A quantum dot of 15 unit cubes in three layers

Layer 1:
· · A ·
B C D E
· · · ·

Layer 2:
· · F ·
G H I ·
J K · ·

Layer 3:
· · L ·
M N O ·
· · · ·

Layers are stacked along z, with x to the right and y up the page. Bound the lowest eigenvalue λ of the continuum −∇² in the union of A to O, with ψ = 0 on its surface. Is the seven-point finite-difference eigenvalue a bound here?

Bounds are rounded outwards (lower ones down, upper ones up). Gaps come from the printed bounds.

Enlarging the dot lowers λ, so the enclosing 4×3×3 box gives λ ≥ π²(1/16 + 1/9 + 1/9) ≥ 2.810. The ball of the same volume 15, with a radius just under 1.5300, lies lower too (Faber–Krahn), so λ ≥ π²/1.5300² ≥ 4.216. Along a wall-to-wall chord of length ℓ, the kinetic energy is at least π²/ℓ² per unit probability. Summed over the axis-parallel chords through a point, 1/ℓ² is 1/16 + 1/9 + 1/4 = 61/144 in D; 1/9 + 1/9 + 1/4 = 17/36 in G, H, I and O; 1/16 + 1/9 + 1 = 169/144 in B and C; 1/9 + 1/9 + 1 = 11/9 in M and N; 1/9 + 1/4 + 1 = 49/36 in A, F and L; 1/4 + 1/4 + 1 = 3/2 in J and K; and no less in E. So λ ≥ 61π²/144 ≥ 4.180.

A plane section, which costs at least its own lowest level (certified separately), can replace two of the chords. Each cube then pays for its section and for the chord normal to it.

normal | sections and their lower bounds | a cheapest cube | λ ≥
x | ADFILO 3.56; BGJM, CHKN 8.10; E 19.73 | D: 3.56 + π²/16 | 4.17
y | BCDEGHIMNO 2.17; AFL 10.96; JK 12.33 | D: 2.17 + π²/4 | 4.63
z | FGHIJK 4.66; ABCDE 8.03; LMNO 9.35 | F: 4.66 + π²/9 | 5.75

The inscribed 3×1×3 box BCDGHIMNO gives λ ≤ 11π²/9 ≤ 12.07. A better trial state mixes the normalized ground states of three boxes, each extended by zero: u₁ on BCDGHIMNO (3×1×3, level 12.07), u₂ on ADFILO (1×2×3, level 13.44) and u₃ on GHJK (2×2×1, level 14.81). Where they overlap, (∫uᵢuⱼ, ∫∇uᵢ·∇uⱼ) is (0.214, 1.01) for u₁u₂; (0.348, 1.63) for u₁u₃. These are rounded to the safe side, and ψ = 10u₁ + 4u₂ + 5u₃ has ∫ψ² ≥ 192.92 and ∫|∇ψ|² ≤ 2036.09, so λ ≤ 10.56.

Hersch's method gives each shared face its own number p, and adds p∫ψ² over that face to the energy on one side and −p∫ψ² on the other, which changes nothing in total. Each cube then separates into intervals with these Robin coefficients at their ends (∞ at walls), and λ is at least the lowest cube's level. The table gives each interval's two coefficients and its ground state, with rounded constants and coordinates measured within the cube, and adds up the exact levels, each rounded down.

cube | x ends: ground state | y | z | level ≥
A | (∞, ∞): sin(πx) | (−1.8, ∞): sinh(1.68(1−y)) | (∞, −0.5): sin(1.17z) | 9.86 − 2.82 + 1.35 = 8.39
B | (∞, −0.6): sin(1.05x) | (∞, ∞): sin(πy) | (∞, −1.7): sinh(1.55z) | 1.10 + 9.86 − 2.42 = 8.54
C | (0.6, −0.4): sinh(0.194x + 0.33) | (∞, ∞): sin(πy) | (∞, −1.4): sinh(1.14z) | −0.04 + 9.86 − 1.31 = 8.51
D | (0.4, 3.3): sin(1.43(1−x) + 0.41) | (∞, 1.8): sin(2.25y) | (∞, −0.5): sin(1.17z) | 2.05 + 5.04 + 1.35 = 8.44
E | (−3.3, ∞): sinh(3.29(1−x)) | (∞, ∞): sin(πy) | (∞, ∞): sin(πz) | −10.83 + 9.86 + 9.86 = 8.89
F | (∞, ∞): sin(πx) | (−1.7, ∞): sinh(1.55(1−y)) | (0.5, 0.7): cos(1.04z − 0.45) | 9.86 − 2.42 + 1.08 = 8.52
G | (∞, −0.6): sin(1.05x) | (1.5, ∞): sin(2.17(1−y)) | (1.7, 1.7): cos(1.62z − 0.81) | 1.10 + 4.72 + 2.62 = 8.44
H | (0.6, 0.1): cos(0.782x − 0.65) | (2.3, ∞): sin(2.35(1−y)) | (1.4, 1.4): cos(1.50z − 0.75) | 0.61 + 5.50 + 2.25 = 8.36
I | (−0.1, ∞): sin(1.50(1−x)) | (∞, 1.7): sin(2.22y) | (0.5, 0.8): cos(1.08z − 0.44) | 2.26 + 4.94 + 1.15 = 8.35
J | (∞, −0.9): sin(0.542x) | (∞, −1.5): sinh(1.29y) | (∞, ∞): sin(πz) | 0.29 − 1.66 + 9.86 = 8.49
K | (0.9, ∞): sin(1.99(1−x)) | (∞, −2.3): sinh(2.25y) | (∞, ∞): sin(πz) | 3.97 − 5.06 + 9.86 = 8.77
L | (∞, ∞): sin(πx) | (−1.6, ∞): sinh(1.43(1−y)) | (−0.7, ∞): sin(0.921(1−z)) | 9.86 − 2.04 + 0.84 = 8.66
M | (∞, −0.6): sin(1.05x) | (∞, ∞): sin(πy) | (−1.7, ∞): sinh(1.55(1−z)) | 1.10 + 9.86 − 2.42 = 8.54
N | (0.6, −0.3): sin(0.330x + 0.50) | (∞, ∞): sin(πy) | (−1.4, ∞): sinh(1.14(1−z)) | 0.10 + 9.86 − 1.31 = 8.65
O | (0.3, ∞): sin(1.74(1−x)) | (∞, 1.6): sin(2.20y) | (−0.8, ∞): sin(0.759(1−z)) | 3.03 + 4.83 + 0.57 = 8.43

Hence λ ≥ 8.35, set by I, which beats the planes' 5.75. Subdividing tightens this. Each row below uses the optimal p on its grid for the lower bound, and Rayleigh–Ritz with piecewise triquadratic functions for the upper one. Graded parts grow as 1:3:5 from both ends.

parts per side | numbers p | functions | lower | upper | gap/upper | time
1 | 21 | 43 | 8.45 | 9.78 | 14% | 7 ms
2 equal | 264 | 615 | 8.79 | 9.61 | 8.5% | 30 ms
4 equal | 2496 | 6223 | 9.13 | 9.53 | 4.2% | 0.4 s
4 graded | 2496 | 6223 | 9.23 | 9.50 | 2.8% | 0.6 s
6 graded | 8856 | 22583 | 9.34 | 9.49 | 1.6% | 4.7 s

On a box, the seven-point Laplacian always underestimates λ. On this region it gives, in floating point:

spacing | inner points | eigenvalue | verdict
1/2 | 43 | 9.29 | too low
1/3 | 218 | 9.62 | too high
1/4 | 615 | 9.66 | too high
1/6 | 2435 | 9.63 | too high
1/8 | 6223 | 9.60 | too high

It errs on both sides, so it is no bound of either kind.